Bounds from closed walks for the Hubbard model on the strained honeycomb lattice at n = 1

Spin-½ electrons move on an infinite two-dimensional lattice with sites A and B in each cell. Each cell's bonds, with the far end's cell offset in brackets, are of two types:
  α (zigzag chains): B–A(1,0), B–A(0,1), with t = 1
  β (between chains): A–B, with t = 1.5
Each site has three bonds.

  H = −Σ_bonds t T_ij + Σ_sites U d_i,

with T_ij = Σ_σ (c†_iσ c_jσ + h.c.), n_i = n_i↑ + n_i↓ and d_i = n_i↑ n_i↓. Here U = 8. There is n = 1 electron per site, and e is the ground-state energy per site. What do closed walks prove about e and ⟨d⟩?

Bounds are rounded outwards (lower ones down, upper ones up). Gaps come from the printed bounds, as does the percentage after “at least”, which is rounded down.

The Langer–Mattis bound. The lattice is bipartite, with A on one side and B on the other, so averaging over particle–hole conjugation makes every ⟨n_iσ⟩ = ½. Then b_iσ = (2n_i,−σ − 1)c_iσ has {b, b†} = 1 and ⟨{c, b†}⟩ = 0, so c and b obey Pauli's principle as two orbitals would. Since d = (c†b + b†c)/4 + n_σ/2, H is quadratic in them apart from U/4 per site, and a level ε of the hopping matrix gives the block [[ε, 1], [1, 0]] for each spin. Filling the negative levels gives
  e ≥ 2 − avg √(ε² + 4),
where avg is the mean over that matrix's spectrum. The Fermi sea in a staggered magnetic field ±Δ has ⟨d_i⟩ = ¼ − m_i², m_i being its staggered shift of ⟨n_i↑⟩. With |U|m² ≥ 2Δm − Δ²/|U|,
  e ≤ 2 + Δ²/8 − avg √(ε² + Δ²).

At wave vector k the levels solve ε² − 4.25 − 3 cos k₁ − 3 cos k₂ − 2 cos(k₁ − k₂) = 0. Let w count the walks of j steps to each site, weighted by the product of their t. Then Σw², averaged over the start, is M_2j = avg ε^2j.
  From A (and likewise B), by j:
    1: 1.5 on B; 1 on B(−1,0), B(0,−1). Σw² = 4.25.
    2: 4.25 on A; 1.5 on A(−1,0), A(0,−1), A(0,1), A(1,0); 1 on A(−1,1), A(1,−1). Σw² = 29.0625.
    3: 9.375 on B; 7.5 on B(−1,0), B(0,−1); 3 on B(−1,−1), B(−1,1), B(1,−1); 2.25 on B(0,1), B(1,0); 1.5 on B(−2,0), B(0,−2); 1 on B(−2,1), B(1,−2). Σw² ≈ 244.02.
    4: 29.0625 on A; 15.75 on A(−1,0), A(0,−1), A(0,1), A(1,0); 13 on A(−1,1), A(1,−1); 4.5 on A(−1,−1), A(1,1); 3 on A(−2,1), A(−1,2), A(1,−2), A(2,−1); 2.25 on A(−2,0), A(0,−2), A(0,2), A(2,0); 1 on A(−2,2), A(2,−2). Σw² ≈ 2273.6.
Carried on to j = 6, this gives M_2 = 4.25, M_4 = 29.0625, M_6 ≈ 244.02, M_8 ≈ 2273.6, M_10 ≈ 22488 and M_12 ≈ 231080. Numbers marked ≈ are rounded from exact fractions, which the later steps use.

In x = ε², the square root has negative even derivatives and positive odd ones. So Gauss's quadrature overestimates its mean, and Radau's, with an extra node at x = 0, underestimates it.
  One Gauss node, at M_2: e ≥ 2 − √(4.25 + 4) ≥ −0.8723.
  One Radau node, at M_4/M_2 = 465/68 with weight M_2²/M_4 = 289/465, and Δ = 3.5: 2 + 1.53125 − (176/465) × 3.5 − (289/465)√(465/68 + 12.25) gives e ≤ −0.5088.
More nodes are zeros of the orthogonal polynomials P_(j+1) = εP_j − a_j P_(j−1), with a_j = 4.25, 44/17, 3079/748, 81515/33869, ≈3.6175, ≈2.8123. An equation with ≈ has rounded coefficients, and the nodes solve the exact one. Each sum is of weight × square root, and its bound is certified from unrounded values.
  Gauss, to M_6: 176x² − 1928x + 3079 = 0 at 1.94086 and 9.01368; 0.67352 × 2.43739 + 0.32648 × 3.60745 ≈ 2.81939, so e ≥ −0.8194.
  Radau, to M_8, Δ = 3.5: x² − 13.361x + 33.952 ≈ 0 at 3.41281 and 9.94850; 0.18347 × 3.50000 + 0.59263 × 3.95763 + 0.22390 × 4.71153 ≈ 4.04247, so e ≤ −0.5112.
  Gauss, to M_10: x³ − 16.979x² + 73.58x − 63.285 ≈ 0 at 1.13969, 5.23798 and 10.60111; 0.44551 × 2.26709 + 0.39827 × 3.03940 + 0.15622 × 3.82114 ≈ 2.81745, so e ≥ −0.8175.
  Radau, to M_12, Δ = 3.5: x³ − 19.791x² + 111.16x − 158.77 ≈ 0 at 2.18368, 6.61324 and 10.99413; 0.11034 × 3.50000 + 0.48469 × 3.79917 + 0.28778 × 4.34318 + 0.11719 × 4.82122 ≈ 4.04249, so e ≤ −0.5112.
Walks of 16, 24 or 32 steps give −0.8174 ≤ e ≤ −0.5112, in <0.1 s. By Radau's rule the lower formula is at most −0.8173.

Anderson's bound instead spreads one cell of H − μN over equivalent terms of an operator h on the sites A01 B01 A02 B10 A11 B11, numbered from 1, and takes its lowest level over all particle numbers. Sites are named by position, so B10 is site B of cell (1,0). The best weights, at μ = 3.95, round to
  h = −0.91(T_23 + T_45)/2 − 1.09 T_25 − 1.5(T_12 + T_56)/2 + 1.8(d_1 + d_6)/2 + 14.19(d_2 + d_5)/2 + 0.01(d_3 + d_4)/2 − 0.87(n_1 + n_6)/2 − 7.06(n_2 + n_5)/2 + 0.03(n_3 + n_4)/2.
With 0, 1, 2, … electrons the lowest levels are about 0.00, −4.79, −8.14, −8.84, −9.447, −9.456, −9.469, −9.421, −9.38, −8.74, −8.01, −4.63, 0.20. The proved minimum gives e ≥ [−9.4691 + 3.95 × 2]/2 ≥ −0.7846.
Below, U varies, and the best bounds' gap is relative to |upper bound|.
U | Langer–Mattis | cluster | upper bound | gap
2 | −1.4653 | −1.6113 | −1.3779 | 6.3%
4 | −1.1764 | −1.2555 | −0.9269 | 27%
8 | −0.8174 | −0.7846 | −0.5112 | 53%
16 | −0.4856 | −0.4001 | −0.2629 | 52%
32 | −0.2590 | −0.1949 | −0.1324 | 47%
The cluster is better at U = 8, 16 and 32. At large U the two formulas tend to −8.5/|U| and −4.25/|U|.

At U = 8, a matrix-product state of bond dimension 120 on independent strips improves the upper bound to −0.6207, so at least 35% of the gap between the two 32-step bounds lies on the upper side. Thus −0.7846 ≤ e ≤ −0.6207. The lower bound comes from the cluster, as worked above. Since e is concave in U with slope ⟨d⟩, the chord to U = 16 gives ⟨d⟩ ≥ (−0.4001 + 0.6207)/8 ≥ 0.027, and that to U = 4 gives ⟨d⟩ ≤ (−0.6207 + 1.1764)/4 ≤ 0.139. Uncertified, the lower formula's slope is 0.066, and the best trial state has 0.063.